Free energy of the two-species Widom–Rowlinson gas on the square lattice with second neighbours

The infinite square lattice with second neighbours has a site at each integer (x,y). Sites that differ by (1,0) or (0,1) share a bond of type 1, and those that differ by (1,−1) or (1,1) share a bond of type 2. Each site is empty (0, with n = 0) or holds a particle a or b (n = 1). cᵢⱼ is 1 for two particles of different species and otherwise 0. The Boltzmann weight has a factor (1 − cᵢⱼ) for each bond of type 1, (3/4)^cᵢⱼ for each bond of type 2 and (2/3)^nᵢ for each site. Bound κ = lim Z^(1/N), where Z sums these weights on a rectangle of N sites with free boundaries. The free energy per site is −kT ln κ.

Bounds are rounded outwards (lower ones down, upper ones up), and the gaps between them come from the printed numbers.

Let λₙ and μₙ be the growth factors of Z per row on an open strip and on a cylinder, with rows of n sites. Building Z column by column instead uses a matrix S that is symmetric, because the weights are mirror symmetric. Rayleigh's principle for S, with half of a strip as trial vector, gives κ^(n−m) ≥ λₙ/λₘ for odd m < n, and tr Sⁿ gives κⁿ ≤ μₙ for even n (Calkin–Wilf).

Each growth factor is the top eigenvalue of a transfer matrix T. Rows equivalent under spatial symmetry or exchanging a with b form one class. Entry (i, j) sums the weights of all rows of class j that can follow one of class i. Rows that are forbidden, or that nothing can follow, are left out.

Strip of 1, on 0, a: 3T = [3 4; 3 2], so λ₁ = 2.
Strip of 2, on 00, 0a, aa: 18T = [18 48 16; 18 33 8; 18 24 8] has the characteristic factor x³ − 59x² − 342x + 1296, so λ₂ ≈ 3.5570.
Cylinder of 2, joined both ways round, on 00, 0a, aa: 72T = [72 192 64; 72 123 32; 72 96 32] maps (25, 18, 16) to (6280, 4526, 4040), so 6280/25 ≤ 72μ₂ ≤ 4040/16. Numerically, μ₂ ≈ 3.4930.
Strip of 3, on 000, 00a, 0a0, 0aa, a0a, a0b, aaa: 216T = [216 576 288 384 192 192 128; 216 432 252 264 96 96 64; 216 504 144 192 150 144 64; 216 396 144 192 96 72 64; 216 288 225 192 96 0 64; 216 288 216 144 0 96 0; 216 288 144 192 96 0 64] maps (24, 18, 18, 15, 14, 13, 13) to (33344, 24880, 24532, 20896, 19474, 17664, 18016), so 17664/13 ≤ 216λ₃ ≤ 20896/15. Numerically, λ₃ ≈ 6.3969.
Cylinder of 3, on 000, 00a, 0aa, aaa: 216T = [216 864 576 128; 216 648 342 64; 216 513 288 64; 216 432 288 64] maps (19, 14, 12, 11) to (24520, 17984, 15446, 14312), so 17984/14 ≤ 216μ₃ ≤ 14312/11. Numerically, μ₃ ≈ 5.9597.

Each eigenvalue lies between a Rayleigh quotient and the largest ratio (Tv)ᵢ/vᵢ of a positive vector (Collatz–Wielandt), and what follows uses those enclosures unrounded, or the exact values. The table takes the best m, and gives the least gap so far in ln κ over the estimated entropy, Δ ≈ 0.747 per site.
n | m | κ ≥ | κ ≤ | gap/Δ | time
2 | 1 | 1.7784 | 1.8690 | 6.7% | <0.01 s
3 | 1 | 1.7884 | – | 5.9% | <0.01 s
4 | 3 | 1.7963 | 1.8023 | 0.45% | <0.01 s
5 | 3 | 1.7964 | – | 0.44% | <0.01 s
6 | 5 | 1.79654 | 1.79736 | 0.061% | 0.01 s
7 | 5 | 1.79655 | – | 0.060% | <0.01 s
8 | 7 | 1.79655 | 1.79669 | 0.010% | 0.08 s
9 | 7 | 1.79655 | – | 0.010% | 0.06 s
10 | 9 | 1.796551 | 1.796578 | 0.0020% | 1 s
11 | 9 | 1.796551 | – | 0.0020% | 0.8 s
12 | 11 | 1.7965519 | 1.7965571 | 0.00039% | 11 s

Parity matters here: λ₃/λ₂ = 1.7984 exceeds κ.

Altogether 0.5858692 ≤ ln κ ≤ 0.5858722. With all weights raised to the powers 1 ∓ 0.005, μ₁₂ gives κ ≤ 1.7980030 and κ ≤ 1.7951141. As ln κ is convex in that power, chords to κ ≥ 1.7965519 bound its slope, the mean log weight per site: −0.1615 ≤ ⟨ln w⟩ ≤ −0.1601. So the entropy has 0.7459 ≤ ln κ − ⟨ln w⟩ ≤ 0.7474.